The 4dσ level of FO¹⁶⁺ at R = 0.4 bohr

An electron in ℝ³ has H = −½Δ − 9/r_A − 8/r_B in atomic units, with A and B fixed 0.4 apart. In ξ = (r_A+r_B)/0.4 and η = (r_B−r_A)/0.4, 4dσ has axial angular momentum m = 0, one node in ξ and 2 nodes in η. We enclose the 4dσ eigenvalue E.

Bounds are rounded outwards (lower ones down, upper ones up). Gaps and percentages come from the printed numbers, unless stated otherwise.

At R = 0 the level is the 4d state of charge 17, at −289/32. 2sσ, 3pσ and 4dσ never cross, so at large R they end at −81/8 (n = 2 on A), −8 (n = 2 on B) and −9/2 (n = 3 on A), 4dσ with parabolic numbers n₁ = 1, n₂ = 1. The united-atom series −289/32 − (867/140)R² estimates −10.02, without proof.

With E = −(25/2)p², 2r_Ar_B(H−E) splits into
X = −∂(ξ²−1)∂ + p²(ξ²−1) − 6.8ξ on ξ > 1 and Y = −∂(1−η²)∂ + p²(1−η²) − 0.4η on |η| < 1.
Let α be X's second eigenvalue, and β Y's third. Both grow with p, and they cancel at the p of 4dσ. So any p and λ with α ≥ λ ≥ −β prove E ≥ −(25/2)p², and the reverse inequalities prove the reverse.

For a lower bound take p = 0.915 and λ = −6.4, and put ν = 6.8/2p = 680/183 and x = 1.83(ξ−1). Expand in Laguerre functions, f = e^(−x/2) Σ cₖLₖ(x). X is the diagonal 3.66(k+1/2) − ν(ν−1) − 6.8, plus D†D with D = x d/dx + x/2 − 497/183. D†D is a sum of squares that link neighbouring k. Dropping the squares that reach k ≥ 4 can only lower X + 6.4. It leaves a diagonal tail ≥ 5.97 and this form, exact in the proof and rounded here:
−8.662c₀² − 5.002c₁² − 1.342c₂² + 2.318c₃² + (2.716c₀ + c₁)² + (1.716c₁ + 2c₂)² + (0.7158c₂ + 3c₃)².
Gaussian elimination, here and below on the exact form, gives the pivots −1.29 (c₀), 4.68 (c₁), 0.654 (c₂), 4.26 (c₃). Each negative one counts an eigenvalue under λ, and with one negative pivot, α ≥ −6.4.

On series Σ (2l+1)uₗPₗ(η) of Legendre polynomials, Y − 6.4 has the form Σ [(2l+1)(l²+l−6.8)uₗ² + 0.4(l+1)(uₗ−uₗ₊₁)² + 0.837225(l+1)(l+2)(uₗ−uₗ₊₂)²/(2l+3)]. Dropping the squares that reach l ≥ 6 leaves a tail ≥ 35.2 and this symmetric 6×6 band matrix:
l | diagonal | to l+1 | to l+2 | pivot
0 | −5.842 | −0.4 | −0.5582 | −5.84
1 | −12.20 | −0.8 | −1.005 | −12.2
2 | −0.006607 | −1.2 | −1.435 | 0.0944
3 | 42.07 | −1.6 | −1.861 | 28.5
4 | 123.8 | −2 | – | 89.5
5 | 259.1 | – | – | 259
With 2 negative pivots, β ≥ 6.4 and E ≥ −(25/2)(0.915)² ≥ −10.47.

For an upper bound keep every square, but set the coefficients with k ≥ 4 or l ≥ 6 to zero, which can only raise α and β. At p = 0.91, λ = −6.41 and ν = 340/91, X + 6.41 gives
−8.793c₀² − 5.153c₁² − 1.513c₂² + 2.127c₃² + (2.736c₀ + c₁)² + (1.736c₁ + 2c₂)² + (0.7363c₂ + 3c₃)² + (−0.2637c₃)²,
with pivots −1.31 (c₀), 4.59 (c₁), 0.403 (c₂), −0.903 (c₃), so α < −6.41. Y − 6.41 gives Σ [(2l+1)(l²+l−6.81)uₗ² + 0.4(l+1)(uₗ−uₗ₊₁)² + 0.8281(l+1)(l+2)(uₗ−uₗ₊₂)²/(2l+3)]:
l | diagonal | to l+1 | to l+2 | pivot
0 | −5.858 | −0.4 | −0.5521 | −5.86
1 | −12.24 | −0.8 | −0.9937 | −12.2
2 | −0.07833 | −1.2 | −1.420 | 0.0213
3 | 41.96 | −1.6 | −1.840 | −18.8
4 | 126.0 | −2 | – | 351
5 | 264.0 | – | – | 264
With 3 negative pivots, β < 6.41 and E < −10.35.

Keeping N Laguerre and L Legendre terms, and tuning p, gives these bounds on E. The spreads are the distances between the two bounds on α, and on β, at the true p.
N | L | α spread | β spread | lower | upper | gap/(−E) | time
0 | 0 | – | – | −16.7 | none | – | 8 ms
3 | 4 | 0.1 | 0.3 | −10.82 | −10.21 | 5.9% | 10 ms
4 | 6 | 0.0007 | 6×10⁻⁵ | −10.37013 | −10.36912 | 0.0097% | 9 ms
5 | 6 | 3×10⁻⁵ | 6×10⁻⁵ | −10.36988 | −10.36974 | 0.0014% | 10 ms
6 | 8 | 3×10⁻⁶ | 2×10⁻⁹ | −10.3697815 | −10.3697770 | 4.3×10⁻⁵% | 10 ms
8 | 8 | 8×10⁻⁸ | 2×10⁻⁹ | −10.36978000 | −10.36977988 | 1.2×10⁻⁶% | 10 ms
The first row, with no squares, solves 6p + 3.4/p − 11.56/p² = 1.2. With long cuts but one whole group of squares omitted, the bound is −15.3 without D†D (48% too low), −10.98 without p²(1−η²) (5.9% too low) and −10.94 without 0.4(1−η) (5.5% too low). The estimate −10.02 was 3.4% too high.

Uncertified, the eigenfunctions of X and Y for 4dσ have ⟨ξ⟩ = 2.508, ⟨ξ²⟩ = 9.716, ⟨η⟩ = −0.016 and ⟨η²⟩ = 0.507. So ⟨1/r_A⟩ = 5(2.508 − 0.016)/(9.716 − 0.507) = 1.35, ⟨1/r_B⟩ = 5(2.508 + 0.016)/(9.716 − 0.507) = 1.37. Their unrounded values give ⟨−½Δ⟩ = 12.8 and, by the virial theorem, dE/dR = −6.0.

Going through the united atom's n = 4 shell, cuts that reach a gap of 0.01% before rounding give:
level | ξ, η nodes | p | N | L | E
4sσ | 3, 0 | 0.75 | 8 | 4 | [−6.9545, −6.9543]
4pσ | 2, 1 | 0.88 | 5 | 4 | [−9.6512, −9.6503]
4pπ | 2, 0 | 0.79 | 5 | 4 | [−7.7987, −7.7983]
4dσ | 1, 2 | 0.91 | 5 | 5 | [−10.371, −10.369]
4dπ | 1, 1 | 0.86 | 5 | 4 | [−9.2116, −9.2111]
4dδ | 1, 0 | 0.82 | 4 | 3 | [−8.3632, −8.3628]
4fσ | 0, 3 | 0.87 | 4 | 6 | [−9.4005, −9.4002]
4fπ | 0, 2 | 0.86 | 4 | 5 | [−9.2813, −9.2809]
4fδ | 0, 1 | 0.85 | 3 | 4 | [−9.0114, −9.0111]
4fφ | 0, 0 | 0.83 | 3 | 3 | [−8.6753, −8.6748]
This proves 4dσ < 4pσ < 4fσ < 4fπ < 4dπ < 4fδ < 4fφ < 4dδ < 4pπ < 4sσ.